Certified bond orders and spin correlations of a C₁₂H₁₂ hydrocarbon with one square in the Hubbard model

The molecule is C₁₂H₁₂, with the SMILES C=CC=CC(=C)C1=CC(C=C)=C1. Its 12 carbons, numbered in that order, have one π orbital each, and the 12 bonds are 1–2–3–4–5–6, 7–8–9–10–11, 5–7, 7–12 and 9–12. The Hamiltonian is H = −t Σ hᵢⱼ + U Σ nᵢ↑nᵢ↓, where hᵢⱼ = Σσ (c†ᵢσ cⱼσ + h.c.) hops along a bond. Here t = 1 and U = 1.5, so energies are in units of t.

Consider the lowest state of this finite lattice model with 12 π electrons and total spin S = Sᶻ = 0, or the equal mixture if there are several. We bound its expectation values of 11 local operators X, such as h₁₂, n₈↑n₈↓ and S₁·S₂. A bond's order is ⟨hᵢⱼ⟩/2.

Bounds are rounded outwards (lower ones down, upper ones up). Ratios and percentages come from the printed numbers.

The Hückel levels are ±2.343, ±1.814, ±1.414, ±1, ±0.471 and 0 (twice), so 12 free electrons leave an open shell, with two in the two orbitals at 0. A Lanczos vector of spin 0 over 853,776 determinants shows that the lowest singlet has ⟨H⟩ ≤ −10.4460, against −9.9740 for the best determinant found, a correlation energy of 0.4720. So that singlet's ⟨X⟩ lies between the least and greatest values over all moments that obey its ceiling on ⟨H⟩, make ⟨A†B⟩ a positive semidefinite matrix, and have ⟨A†Z⟩ = 0 for Z = Σnᵢ − 12 and the total Sᶻ and S⁺. They are also invariant under spin rotations, particle–hole conjugation and the symmetry (8↔12). A and B run over 1, cᵢσ, nᵢ, nᵢ↑nᵢ↓, cᵢ↑cᵢ↓ and the spins Sᵢ and the families below, together with adjoints, spin-rotated images and i ↔ j.

level | added | moments | ⟨H⟩ ≥ | room under the ceiling | room/correlation energy | seconds for all X
1 | nᵢ↓cᵢ↑ on the 12 atoms | 346 | −10.9653 | 0.5193 | 110% | 2.4
2 | Sᶻᵢcⱼ↑ + S⁻ᵢcⱼ↓ on the 12 bonds | 614 | −10.6413 | 0.1953 | 41% | 5.4
3 | Sᶻᵢcₖ↑ + S⁻ᵢcₖ↓ on the 13 pairs i, k two bonds apart; nᵢcⱼ↑ on the 12 bonds; c†ᵢσ cⱼσ′ and cᵢσ cⱼσ′ on the 12 bonds | 1926 | −10.5343 | 0.0883 | 19% | 81
4 | stationarity conditions, ⟨[H, A†B]⟩ = 0, true of any eigenstate, for A and B of the form cᵢ↑ or nᵢ↓cᵢ↑ | 1991 | −10.5322 | 0.0862 | 18% | 91

Each end of each interval on ⟨X⟩ has its own verified certificate.

X | level 1 | level 2 | level 3 | level 4 | symmetry-averaged trial state
h₁₂ | [0.56, 2.00] | [1.09, 1.93] | [1.304, 1.869] | [1.445, 1.738] | 1.665
h₂₃ | [0.01, 1.74] | [0.36, 1.47] | [0.539, 1.298] | [0.754, 1.112] | 0.913
h₃₄ | [0.40, 1.95] | [0.95, 1.84] | [1.192, 1.761] | [1.315, 1.638] | 1.541
h₄₅ | [−0.04, 1.66] | [0.32, 1.40] | [0.499, 1.222] | [0.686, 1.038] | 0.841
h₅₆ | [0.31, 1.94] | [0.73, 1.80] | [0.970, 1.690] | [1.105, 1.586] | 1.425
h₁₂ − h₄₅ | [−0.66, 1.81] | [−0.04, 1.44] | [0.250, 1.242] | [0.484, 1.005] | 0.824
n₅↑n₅↓ | [0.06, 0.39] | [0.114, 0.293] | [0.142, 0.262] | [0.182, 0.231] | 0.203
n₈↑n₈↓ | [0.03, 0.28] | [0.071, 0.204] | [0.096, 0.181] | [0.112, 0.176] | 0.133
S₁·S₂ | [−0.70, 0.70] | [−0.57, −0.17] | [−0.513, −0.253] | [−0.424, −0.319] | −0.395
S₄·S₅ | [−0.65, 0.65] | [−0.34, 0.07] | [−0.236, 0.013] | [−0.199, −0.003] | −0.093
S₈·S₁₂ | [−0.70, 0.70] | [−0.51, 0.65] | [0.034, 0.165] | [0.036, 0.153] | 0.130

Level 3 proves that bond 1–2 has a higher order than 4–5 and that the spins on atoms 8 and 12 are ferromagnetically correlated. Subtracting level 4's intervals of h₁₂ and h₄₅ would give [0.407, 1.052], 1.24 times as wide as bounding the difference itself. Stationarity narrows the intervals by 11% for S₈·S₁₂ up to 60% for S₁·S₂.

A worse trial state raises the ceiling. At level 3 the interval for h₄₅ then grows like this:

ceiling raised by | room | interval | width/√room
0 | 0.0883 | [0.499, 1.222] | 2.4
0.09 | 0.1783 | [0.336, 1.356] | 2.4
0.3 | 0.3883 | [0.070, 1.552] | 2.4
1 | 1.0883 | [−0.501, 1.864] | 2.3

From the first row to the third, the width goes as the room to the power 0.48, near the ½ expected if the least energy at fixed ⟨X⟩ is quadratic in ⟨X⟩.